A trapped electron with 44 nuclei, in a field

An electron spin 1/2 has H = 1000 Sᶻ + Σ A S·I (model values, MHz) with 6 × ³⁹K (I = 3/2, A = 60), 6 × ³⁵Cl (I = 3/2, A = 40), 8 × ¹⁹F (I = 1/2, A = 24) and 24 × ³⁵Cl (I = 3/2, A = 8). Bound the lowest energy E at M = Sᶻ + Σ Iᶻ = −81/2, −1/2 and 35/2.

Bounds are rounded outwards (lower ones down, upper ones up), and the pieces' minima and the coefficients in Hψ/ψ are rounded down. Gains and percentages come from the printed bounds.

A star of bonds has no sign problem, so by Perron–Frobenius each group's total spin K is maximal in the lowest state, K = (9, 9, 4, 36). Give each a piece A S·K + βSᶻ − μm, with m = Sᶻ + Kᶻ. These sum to H − μM if Σβ = 1000 + 3μ, and then E ≥ μM + the sum of their minima. Their lower Breit–Rabi levels are −A/4 − μm − ½√(A²(K+½)² + 2Aβm + β²), or AK/2 ± β/2 − μm in the stretched states m = ±(K+½). With μ = 0, β = (492, 329, 179, 0) gives E ≥ −531.915 − 355.095 − 141.810 − 148.000 = −1176.82 at every M.

Barta's bound is E ≥ min Hψ/ψ for any ψ > 0, with the off-diagonal elements made negative. View a group as 2K qubits with n up, and take ψ = Π zⁿ. To the diagonal energy, flip-flops add −Σ|A|z(2K − n)/2 with the electron up, and −Σ|A|n/(2z) with it down.

M = −81/2. The basis state Sᶻ = −1/2, Kᶻ = (9, −9, −4, −36) gives E ≤ −(1000 + 60×9 − 40×9 − 24×4 − 8×36)/2 = −398. With μ = −14 the minima are:
  A = 60, β = 284, at m = −3/2: −15 − 21 − ½√(570² − 51120 + 284²) ≥ −333.673
  A = 40, β = 267, at m = −7/2: −10 − 49 − ½√(380² − 74760 + 267²) ≥ −246.703
  A = 24, β = 97, at m = −5/2: −6 − 35 − ½√(108² − 11640 + 97²) ≥ −89.562
  A = 8, β = 310, at m = −69/2: −2 − 483 − ½√(292² − 171120 + 310²) ≥ −535.607
So E ≥ −333.673 − 246.703 − 89.562 − 535.607 + 567 = −638.545. With z = (1.1, 0.53, 0.26, 0.075), Hψ/ψ is at least:
  electron up, Σn = 17: −973.36 + 63n₁ + 30.6n₂ + 15.12n₃ + 4.3n₄, least at (0, 0, 0, 17): −900.26
  electron down, Σn = 18: 142 − 57.273n₁ − 57.736n₂ − 58.154n₃ − 57.334n₄, least at (0, 10, 8, 0): −900.592
So E ≥ −900.592 by Barta. Diagonalizing 2085 states certifies [−601.897, −601.896], with ⟨Kᶻ⟩ ≈ (−0.20, −2.68, −2.65, −34.74).

M = −1/2. The basis state Sᶻ = −1/2, Kᶻ = (9, 9, 4, −22) gives E ≤ −(1000 + 60×9 + 40×9 + 24×4 − 8×22)/2 = −910. With μ = −5 the minima are:
  A = 60, β = 111, at m = 15/2: −15 + 37.5 − ½√(570² + 99900 + 111²) ≥ −308.076
  A = 40, β = 122, at m = 17/2: −10 + 42.5 − ½√(380² + 82960 + 122²) ≥ −213.592
  A = 24, β = 67, at m = 7/2: −6 + 17.5 − ½√(108² + 11256 + 67²) ≥ −71.279
  A = 8, β = 685, at m = −47/2: −2 − 117.5 − ½√(292² − 257560 + 685²) ≥ −391.956
So E ≥ −308.076 − 213.592 − 71.279 − 391.956 + 2.5 = −982.403. With z = (1.6, 1.6, 1.6, 1.5), Hψ/ψ is at least:
  electron up, Σn = 57: −2167.6 + 78n₁ + 52n₂ + 31.2n₃ + 10n₄, least at (0, 0, 0, 57): −1597.6
  electron down, Σn = 58: 142 − 48.75n₁ − 32.5n₂ − 19.5n₃ − 6.667n₄, least at (18, 18, 8, 14): −1569.838
So E ≥ −1597.6 by Barta. Diagonalizing 6498 states certifies [−946.51, −946.50], with ⟨Kᶻ⟩ ≈ (8.06, 7.88, 3.27, −19.25).

M = 35/2. The basis state Sᶻ = −1/2, Kᶻ = (9, 9, 4, −4) gives E ≤ −(1000 + 60×9 + 40×9 + 24×4 − 8×4)/2 = −982. With μ = −3.9 the minima are:
  A = 60, β = 95, at m = 17/2: −15 + 33.15 − ½√(570² + 96900 + 95²) ≥ −310.037
  A = 40, β = 89.3, at m = 17/2: −10 + 33.15 − ½√(380² + 60724 + 89.3²) ≥ −207.663
  A = 24, β = 78, at m = 7/2: −6 + 13.65 − ½√(108² + 13104 + 78²) ≥ −80.174
  A = 8, β = 726, at m = −9/2: −2 − 17.55 − ½√(292² − 52272 + 726²) ≥ −393.739
So E ≥ −310.037 − 207.663 − 80.174 − 393.739 − 68.25 = −1059.863. With z = (1.75, 1.75, 2.51, 9.52), Hψ/ψ is at least:
  electron up, Σn = 75: −4699.72 + 82.5n₁ + 55n₂ + 42.12n₃ + 42.08n₄, least at (0, 0, 3, 72): −1543.6
  electron down, Σn = 76: 142 − 47.143n₁ − 31.429n₂ − 16.781n₃ − 4.421n₄, least at (18, 18, 8, 32): −1548.016
So E ≥ −1548.016 by Barta. Diagonalizing 6468 states certifies [−1020.84, −1020.83], with ⟨Kᶻ⟩ ≈ (8.28, 8.17, 3.50, −1.98).

Each bound's distance from the upper end of E's enclosure, relative to that end's gain below the basis state. The last two bounds optimize a log ψ that is quadratic in the n's:
M | gain | pieces | Barta | quadratic, lower | quadratic, upper
−81/2 | 203.896 | 18% | 146% | −603.04 (0.56%) | −601.894 (<0.01%)
−1/2 | 36.5 | 98.4% | 1784% | −998.35 (142%) | −946.08 (1.2%)
35/2 | 38.83 | 101% | 1358% | −1068.43 (123%) | −1020.49 (0.88%)